Onsager's bound for 84 fermions with six internal states around a charge 84

In atomic units and in the continuum, 84 fermions of unit mass, each with six internal states, around a fixed charge 84 have H = Σ (pᵢ²/2 − 84/rᵢ) + Σ 1/rᵢⱼ, with 3486 pairs. Bound the lowest energy E.

Final and intermediate bounds are rounded outwards (lower ones down, upper ones up), with their coefficients rounded in the safe direction. Gaps and percentages come from the printed numbers.

1. Bare shells. The repulsion is positive and can be dropped. The levels −3528/n², with 6n² places each, fill as 6, 24, 54, so E ≥ −3528·(6 + 24/4 + 54/9) ≥ −63510.

2. Screened shells. Let v = δ/(e^(δr) − 1). Lowering the centrifugal 1/r² to v² + δv makes −84v solvable (Eckart), with levels −(84/n − nδ/2)²/2 for all ℓ < n. Once n²δ ≥ 168 a level counts as 0, which is higher. Their filled sum is at least
S = −3(84 − δ/2)² − 12(42 − δ)² − 27(28 − 3δ/2)² = −63504 + 3528δ − 147δ²/2.
A cloud with potential Q(1/r − v) turns p²/2 − 84/r into Q/84 of the screened operator plus 1 − Q/84 of the bare one, and each is filled separately.

3. One kernel for everything. The kernel w = 1/r − v has a positive Fourier transform (Mathieu's inequality), and w(0) = δ/2. So the w-energy of 84 unit charges and a central −Q, self-energies included, isn't negative: Σ 1/rᵢⱼ ≥ QΣ w(rᵢ) − (84 + Q²)δ/4. Here and below, the rows show the best Q from a scan of integers, and a few others.
Q = 42: E ≥ (1/2)S − (1/2)·63510 − (84/4 + 1764/4)δ ≥ −63510 + 1302δ − 36.75δ², at least −51990 for δ = 18.
Q = 56: E ≥ (2/3)S − (1/3)·63510 − (84/4 + 3136/4)δ ≥ −63510 + 1547δ − 49δ², at least −51310 for δ = 16.
Q = 84: E ≥ S − (84/4 + 7056/4)δ ≥ −63510 + 1743δ − 73.5δ², at least −53180 for δ = 12.

4. Onsager's inequality. The kernel (1 − e^(−μr))/r < 1/r is positive definite, and completing its square about a potential u(r)/r with u(0) = 0 gives Σ 1/rᵢⱼ ≥ Σ u(rᵢ)/rᵢ − ½∫(u′² + u″²/μ²)dr − 42μ. For u = Q(1 − rv) the integral term is Q²(δ + δ³/(5μ²))(15 − π²)/36, and (15 − π²)/36 < 1/7. The best μ/δ is near (Q²/735)^(1/3).
Q = 42, μ = 1.3δ: E ≥ (1/2)S − (1/2)·63510 − (1764/7 + 1764/(35·1.3²) + 84·1.3/2)δ ≥ −63510 + 1427δ − 36.75δ², at least −49670 for δ = 19.
Q = 63, μ = 1.8δ: E ≥ (3/4)S − (1/4)·63510 − (3969/7 + 3969/(35·1.8²) + 84·1.8/2)δ ≥ −63510 + 1968δ − 55.13δ², at least −45950 for δ = 18.
Q = 84, μ = 2.1δ: E ≥ S − (7056/7 + 7056/(35·2.1²) + 84·2.1/2)δ ≥ −63510 + 2386δ − 73.5δ², at least −44150 for δ = 16.

5. A trial state. For this bound, take the filling 1s⁶ 2p¹⁸ 2s⁶ 3d³⁰ 3s⁶ 3p¹⁸, which needn't be the atom's own. Average over determinants and drop exchange. By Newton's theorem each pair repels by at most ⟨1/r⟩ of its later member, so each subshell sees a point charge Z* and can be hydrogenic. Within a nodeless one there is a further factor 1 − C(4n, 2n)/16ⁿ, at most 5/8 for 1s, 0.73 for 2p and 0.78 for 3d. Some combination of hydrogenic 2p and 3p is orthogonal to the 2p already chosen, and serves as 3p with energy at most −Z*²/18; likewise for 2s and 3s.
1s⁶: Z* = 84 − 2.5·5/8 = 82.4375, energy −6·82.4375²/2 ≤ −20387
2p¹⁸: Z* = 84 − 6 − 8.5·0.73 = 71.795, energy −18·71.795²/8 ≤ −11597
2s⁶: Z* = 84 − 24 − 2.5 = 57.5, energy −6·57.5²/8 ≤ −2479
3d³⁰: Z* = 84 − 30 − 14.5·0.78 = 42.69, energy −30·42.69²/18 ≤ −3037
3s⁶: Z* = 84 − 60 − 2.5 = 21.5, energy −6·21.5²/18 ≤ −154
3p¹⁸: Z* = 84 − 66 − 8.5 = 9.5, energy −18·9.5²/18 ≤ −90
The sum is −37744, and rounding up, E ≤ −37740.

Result: −44150 ≤ E ≤ −37740. Relative to the trial state's total binding, 37740, the gaps are 68.3% (no repulsion), 36.0% (Onsager, one kernel) and 17.0% (Onsager). Screening with Q = 84 closes 75.1% of the first gap.

Uncertified slack: at Q = 84 and δ = 16 the true one-particle levels are 1s⁶ −2888, 2s⁶ −338, 2p¹⁸ −318, 3s⁶ −8.0, with 48 left near zero. They sum to about −25128, against S ≈ −25872, so step 2 loses 744. A numerical mean field with exchange gives −39592, which is 1852 below the trial bound. That leaves 3814 of the gap 6410 to Onsager's step and that estimate's own error.

Second case. 84 fermions of unit mass, each with six internal states, around a fixed charge 90 have H = Σ (pᵢ²/2 − 90/rᵢ) + Σ 1/rᵢⱼ, with 3486 pairs.

1. Bare shells. The levels −4050/n², with 6n² places each, fill as 6, 24, 54, so E ≥ −4050·(6 + 24/4 + 54/9) = −72900.

2. Screened shells. Their filled sum is at least
S = −3(90 − δ/2)² − 12(45 − δ)² − 27(30 − 3δ/2)² = −72900 + 3780δ − 147δ²/2.

3. Onsager's inequality. The kernel (1 − e^(−μr))/r < 1/r is positive definite, and completing its square about a potential u(r)/r with u(0) = 0 gives Σ 1/rᵢⱼ ≥ Σ u(rᵢ)/rᵢ − ½∫(u′² + u″²/μ²)dr − 42μ. The best μ/δ is near (Q²/735)^(1/3).
Q = 42, μ = 1.3δ: E ≥ (7/15)S − (8/15)·72900 − (1764/7 + 1764/(35·1.3²) + 84·1.3/2)δ ≥ −72900 + 1427δ − 34.3δ², at least −58060 for δ = 21.
Q = 63, μ = 1.8δ: E ≥ (7/10)S − (3/10)·72900 − (3969/7 + 3969/(35·1.8²) + 84·1.8/2)δ ≥ −72900 + 1968δ − 51.45δ², at least −54090 for δ = 19.
Q = 84, μ = 2.1δ: E ≥ (14/15)S − (1/15)·72900 − (7056/7 + 7056/(35·2.1²) + 84·2.1/2)δ ≥ −72900 + 2386δ − 68.6δ², at least −52170 for δ = 17.
Q = 90, μ = 2.2δ: E ≥ S − (8100/7 + 8100/(35·2.2²) + 84·2.2/2)δ ≥ −72900 + 2482δ − 73.5δ², at least −51950 for δ = 17.

4. A trial state.
1s⁶: Z* = 90 − 2.5·5/8 = 88.4375, energy −6·88.4375²/2 ≤ −23463
2p¹⁸: Z* = 90 − 6 − 8.5·0.73 = 77.795, energy −18·77.795²/8 ≤ −13617
2s⁶: Z* = 90 − 24 − 2.5 = 63.5, energy −6·63.5²/8 ≤ −3024
3d³⁰: Z* = 90 − 30 − 14.5·0.78 = 48.69, energy −30·48.69²/18 ≤ −3951
3s⁶: Z* = 90 − 60 − 2.5 = 27.5, energy −6·27.5²/18 ≤ −252
3p¹⁸: Z* = 90 − 66 − 8.5 = 15.5, energy −18·15.5²/18 ≤ −240
The sum is −44547, and rounding up, E ≤ −44540.

Result: −51950 ≤ E ≤ −44540. Relative to the trial state's total binding, 44540, the gaps are 63.7% (no repulsion) and 16.6% (Onsager). Screening with Q = 90 closes 73.9% of the first gap.

Uncertified slack: at Q = 90 and δ = 17 the true one-particle levels are 1s⁶ −3321, 2s⁶ −392, 2p¹⁸ −369, 3s⁶ −10, with 48 left near zero. They sum to about −28980, against S ≈ −29881, so step 2 loses 901. A numerical mean field with exchange gives −46749, which is 2209 below the trial bound. That leaves 4300 of the gap 7410 to Onsager's step and that estimate's own error.